Certifying the spin gap of an eight-site piece of the triangular lattice in the Hubbard model

The sites, with one orbital each, lie on a triangular grid:

 1   2   3   4   5
       6       7   8

The 10 nearest-neighbour bonds are 1–2–3–4–5, 7–8, 2–6, 3–6, 4–7, 5–7 and 5–8. The Hamiltonian is H = −t Σ hᵢⱼ + U Σ nᵢ↑nᵢ↓, where hᵢⱼ = Σσ (c†ᵢσ cⱼσ + h.c.) hops along a bond. Here t = 1 and U = 4, so energies are in units of t.

For eight electrons in this finite lattice model, E(S) is the lowest energy with total spin S. Which spin lies lowest, and by how much?

Bounds are rounded outwards (lower ones down, upper ones up). Gaps and percentages come from the rounded numbers.

The one-electron levels are −2.724, −2.136, −0.498, 0, 1 (twice), 1.431 and 1.928, so eight free electrons close a shell below a gap of 1.000. The odd ring on sites 2, 3 and 6 puts the graph outside Lieb's theorem. The table has the first four of the five possible spins.

S | multiplets | free electrons | E(S) ≤ (numerical eigenvector)
0 | 1,764 | −10.72 | −4.614
1 | 2,352 | −9.72 | −4.449
2 | 720 | −8.22 | −3.758
3 | 63 | −4.65 | −2.131

The trial states suggest Δ = E(1) − E(0) ≈ 0.165, but a positive lower bound on Δ needs a lower bound on E(1) above −4.614. We minimize ⟨H⟩ over moments for which ⟨A†B⟩ is a positive semidefinite matrix, and verify the dual solution in interval arithmetic. The sector enters as ⟨A†Z⟩ = 0 for Z = Σnᵢ − 8 and the total Sᶻ − S and S⁺, which annihilate a multiplet's top state. Moments are averaged over the symmetry (5↔7). Rung 0 draws A and B from 1, cᵢσ, nᵢ, nᵢ↑nᵢ↓, cᵢ↑cᵢ↓ and the spins Sᵢ, and each later rung adds a family, all together with adjoints, spin-rotated images and i ↔ j.

rung | added | moments | seconds | E(0) ≥ | E(1) ≥ | Δ ≥ | Δ ≤
0 | – | 167 and 304 | 0.09 | −9.940 | −9.654 | −5.040 | 5.491
1 | nᵢ↓cᵢ↑ on the 8 sites | 232 and 434 | 0.1 | −5.931 | −5.495 | −0.881 | 1.482
2 | Sᶻᵢcⱼ↑ + S⁻ᵢcⱼ↓ on the 10 bonds | 481 and 967 | 0.7 | −4.980 | −4.787 | −0.173 | 0.531
3 | Sᶻᵢcₖ↑ + S⁻ᵢcₖ↓ on the 7 pairs i, k two bonds apart | 776 and 1651 | 2.0 | −4.847 | −4.693 | −0.079 | 0.398
4 | nᵢcⱼ↑ on the 10 bonds | 1228 and 2597 | 6.6 | −4.818 | −4.645 | −0.031 | 0.369
5 | c†ⱼ↓cᵢ↑cᵢ↓ on the 10 bonds | 1807 and 3781 | 17 | −4.749 | −4.584 | 0.030 | 0.300

Rung 5 is the first to prove Δ > 0, and the last bracket is 164% as wide as the expected gap. For the other spins, rung 1 without the condition on S⁺ gives E(S) ≥ −4.405 for all S ≥ 2. So the ground state is a singlet, and these bounds put every other spin at least 0.030 higher. Here the sectors are small enough for verified Cholesky factorizations of H − E. With the numerical eigenvectors they give −4.6146 ≤ E(0) ≤ −4.6145 and −4.4491 ≤ E(1) ≤ −4.4490, so 0.1654 ≤ Δ ≤ 0.1656. The differences of each rung's two lower bounds, 0.436, 0.193, 0.154, 0.173 and 0.165 from rung 1 on, are only estimates. At rung 3, a rotation-invariant mixture with only ⟨S²⟩ ≥ 2 has 776 moments and gives E(1) ≥ −4.844, a loss of 0.151. Keeping Sᶻ = 1 but dropping the condition on S⁺ gives −4.697, a loss of 0.004.

Some uncertified moments at rung 5, beside the symmetry-averaged trial states', are:

moment | S = 0, optimum | S = 0, trial | S = 1, optimum | S = 1, trial
⟨Sᶻ₁⟩ | 0.000 | 0.000 | 0.218 | 0.225
⟨Sᶻ₂⟩ | 0.000 | 0.000 | −0.070 | −0.096
⟨Sᶻ₃⟩ | 0.000 | 0.000 | 0.039 | 0.008
⟨Sᶻ₄⟩ | 0.000 | 0.000 | 0.048 | 0.047
⟨Sᶻ₅⟩ | 0.000 | 0.000 | 0.204 | 0.269
⟨Sᶻ₆⟩ | 0.000 | 0.000 | 0.262 | 0.287
⟨Sᶻ₈⟩ | 0.000 | 0.000 | 0.095 | −0.009
⟨h₁₂⟩ | 1.279 | 1.336 | 1.123 | 1.152
⟨h₂₃⟩ | 0.488 | 0.416 | 0.581 | 0.518
⟨h₂₆⟩ | 0.642 | 0.597 | 0.789 | 0.840
⟨h₃₄⟩ | 0.988 | 0.853 | 1.080 | 1.119
⟨h₃₆⟩ | 1.024 | 1.146 | 0.738 | 0.717
⟨h₄₅⟩ | 0.697 | 0.737 | 0.674 | 0.647
⟨h₅₇⟩ | 0.519 | 0.096 | 0.365 | 0.106
⟨h₅₈⟩ | 0.777 | 0.857 | 0.807 | 0.916
electrons per orbital at −0.498 | 1.651 | 1.616 | 1.574 | 1.586
electrons per orbital at 0.000 | 1.125 | 1.004 | 1.035 | 0.997
electrons per orbital at 1.000 | 0.534 | 0.639 | 0.643 | 0.681
electrons per orbital at 1.431 | 0.297 | 0.288 | 0.272 | 0.247

For other values of U the first rungs give these lower bounds on Δ.

U | E(0) ≤ | E(1) ≤ | difference | rung 1 | rung 2 | rung 3 | rung 4
−8 | −35.154 | −29.800 | 5.354 | 4.001 | 4.325 | 4.448 | 4.716
−2 | −15.576 | −13.927 | 1.649 | 1.239 | 1.367 | 1.406 | 1.504
1 | −8.696 | −7.990 | 0.706 | 0.529 | 0.635 | 0.653 | 0.672
2 | −6.964 | −6.530 | 0.434 | −0.093 | 0.242 | 0.290 | 0.330
8 | −2.709 | −2.546 | 0.163 | −0.925 | −0.109 | −0.006 | 0.019
16 | −1.434 | −1.338 | 0.096 | −0.604 | −0.040 | 0.028 | 0.034